Bose–Bose mixture on the Lieb lattice at filling 1/2 + 1/2

Each site of the infinite Lieb lattice (A sites at the corners of squares and B sites on their edges) holds any number of bosons a and b, with n = n_a + n_b. An A site (1/3 of all) has 4 neighbours, and a B site has 2 neighbours.
H = −Σ_⟨ij⟩ K_ij + Σ u_i, with K_ij = a_i†a_j + ½b_i†b_j + h.c. and u = 8n_a(n_a − 1) + 8n_b(n_b − 1) + 24n_a n_b.
Bound e, the lowest energy per site at mean density ⟨n_a⟩ = 1/2 and ⟨n_b⟩ = 1/2.

Bounds and percentage ranges are rounded outwards (lower ends down, upper ends up). Gaps and other percentages come from the printed numbers.

Anderson's bound writes H as a sum of overlapping cluster Hamiltonians h, each at least its lowest level. A chemical potential handles the density: replacing u by v = u − 7.76n_a − 8.35n_b shifts e by −8.055. Each h conserves N = Σ n, so small N can be diagonalized (levels at or near the minimum are rounded down, to certified floors). For the tail of large N, h is bounded by a sum of one-site floors, since K_ij ≤ κ_i + κ_j with κ = n_a + ½n_b, and minimizing over the composition gives u ≥ 8n² − 8n. Of the coefficients of n_a and n_b, the lower is used for n.
A bond, from A to B, has h = −K₁₂ + ¼v₁ + ½v₂. On |0, ab⟩, |b, a⟩, |a, b⟩, |ab, 0⟩ it is [3.945, −1/2, −1, 0; −1/2, −5.9675, 0, −1; −1, 0, −6.115, −1/2; 0, −1, −1/2, 1.9725]. For N = 0…3 the lowest levels, with their (N_a, N_b), are 0, −4.303 (1, 0), −6.4256 (2, 0), −5.218 (3, 0). For whole n the floor is 2n² − 4.94n ≥ 5n − 11.88 on A and 4n² − 8.88n ≥ 5n − 11.76 on B, so h ≥ 5N − 23.64, which is at least −3.64 from N = 4 on. So e ≥ 8.055 + 4/3 × (−6.4256) ≥ −0.513.

For the star of bonds around an A site, let h be 0.89u − 5.44n_a − 5.79n_b at the centre, plus the mean of 0.7u − 1.66n_a − 1.94n_b − 2.48K over its 4 neighbours. For N = 0…7 the lowest levels, with their (N_a, N_b), are 0, −5.861 (0, 1), −6.648 (2, 0), −7.326 (3, 0), −7.768 (4, 0), −7.9227 (5, 0), −6.42 (6, 0), −4.472 (7, 0). For whole n the floor is 7.12n² − 15.04n ≥ 1.8n − 9.72 on the centre and 1.4n² − 2.435n ≥ 1.8n − 2.87 on each of 4 tips, so h ≥ 1.8N − 21.2, which is at least −6.8 from N = 8 on.
For the star of bonds around a B site, let h be 0.65u − 4.66n_a − 4.86n_b at the centre, plus the mean of 0.055u − 0.025n_a − 0.02n_b − 0.76K over its 2 neighbours. For N = 0…7 the lowest levels, with their (N_a, N_b), are 0, −4.875 (0, 1), −4.924 (0, 2), −4.9363 (0, 3), −4.699 (4, 0), −4.297 (5, 0), −3.643 (6, 0), −2.797 (7, 0). For whole n the floor is 5.2n² − 10.62n ≥ 0.9n − 6.32 on the centre and 0.22n² − 0.6125n ≥ 0.9n − 2.5575 on each of 2 tips, so h ≥ 0.9N − 11.435, which is at least −4.235 from N = 8 on.
The stars add up to H with u replaced by u − 5.49n_a − 5.83n_b, so e ≥ 5.66 + 1/3 × (−7.9227) + 2/3 × (−4.9363) ≥ −0.272.

Trial states bound e from above. The best Gutzwiller product of one-site states that was found without phase separation has n = 1. On-site energy 0 and hopping 0 give e ≤ 0.000. Products of clusters of 2 and 1 sites, holding 1/4 of the bonds, give −0.066. Those of 3 sites, holding 1/2 of the bonds, give −0.103. Separating the species, each at density 1, in a Mott state dressed with particle–hole pairs, gives 1/2 × (−0.3106) + 1/2 × (−0.0817), or e ≤ −0.196.

In the table, a cluster's bonds first have equal weights within a class, each with its share of its ends. Then each u, n_a, n_b and bond gets its own weight. The chemical potential is optimized for every entry. Sectors up to the listed N (lower for a row's smaller clusters) are certified one by one, on symmetric states, which hold the lowest level by Perron–Frobenius. Gaps from the reweighted bounds to −0.196 are relative to T = 0.379, the size of the retained hopping energy in the phase-separated state.
clusters | sites | N ≤ | states in the largest sector | e ≥ (equal) | e ≥ (reweighted) | gap | seconds
bonds | 2 | 18 | 100 | −0.512 | −0.512 | 83% | 1
pairs of adjacent bonds | 3, 3 | 7 | 78 | −0.388 | −0.329 | 35% | 0.9
stars | 5, 3 | 10 | 983 | −0.316 | −0.271 | 20% | 3

Once averaged over the lattice's symmetries, a state has the same ⟨n⟩, ⟨u⟩ and ⟨K⟩ throughout each class, and reweighting exploits that. The optimum of the equally weighted stars has these uncertified averages:
part | averages | its best share of the class's u or K
α: 1 A site of degree 4 | ⟨n⟩ = 1.00, ⟨u⟩ = 0.40 | 0.89
β: 4 B sites of degree 1 | ⟨n⟩ = 1.00, ⟨u⟩ = 0.12 | 0.35
4 bonds α–β | ⟨K⟩ = 0.31 | 0.62
γ: 1 B site of degree 2 | ⟨n⟩ = 1.00, ⟨u⟩ = 0.60 | 0.65
δ: 2 A sites of degree 1 | ⟨n⟩ = 1.00, ⟨u⟩ = 0.44 | 0.11
2 bonds γ–δ | ⟨K⟩ = 0.83 | 0.38
After reweighting, ⟨u⟩ = 0.48 on A sites, ⟨u⟩ = 0.24 on B sites and ⟨K⟩ = 0.44 on bonds. Leaving the weights of n, of u or of the bonds unoptimized gives −0.288, −0.304 or −0.272. With all weights free, also making equivalent sites agree on every P(n) up to n = 4 adds nothing visible. Thus −0.271 ≤ e ≤ −0.196, and the Gutzwiller bound is too high by 51% to 72% of T.

With the hopping scaled by s, using reweighted stars:
s | e ≥ | Gutzwiller e ≤
1/4 | −0.015 | 0.000
1/2 | −0.061 | 0.000
3/4 | −0.145 | 0.000
5/4 | −0.440 | 0.000
3/2 | −0.649 | −0.007
2 | −1.168 | −0.238
As e is concave in s, the true hopping energy at s = 1 is at least (−0.649 + 0.196)/0.5 = −0.906 and at most (−0.196 + 0.061)/0.5 = −0.27.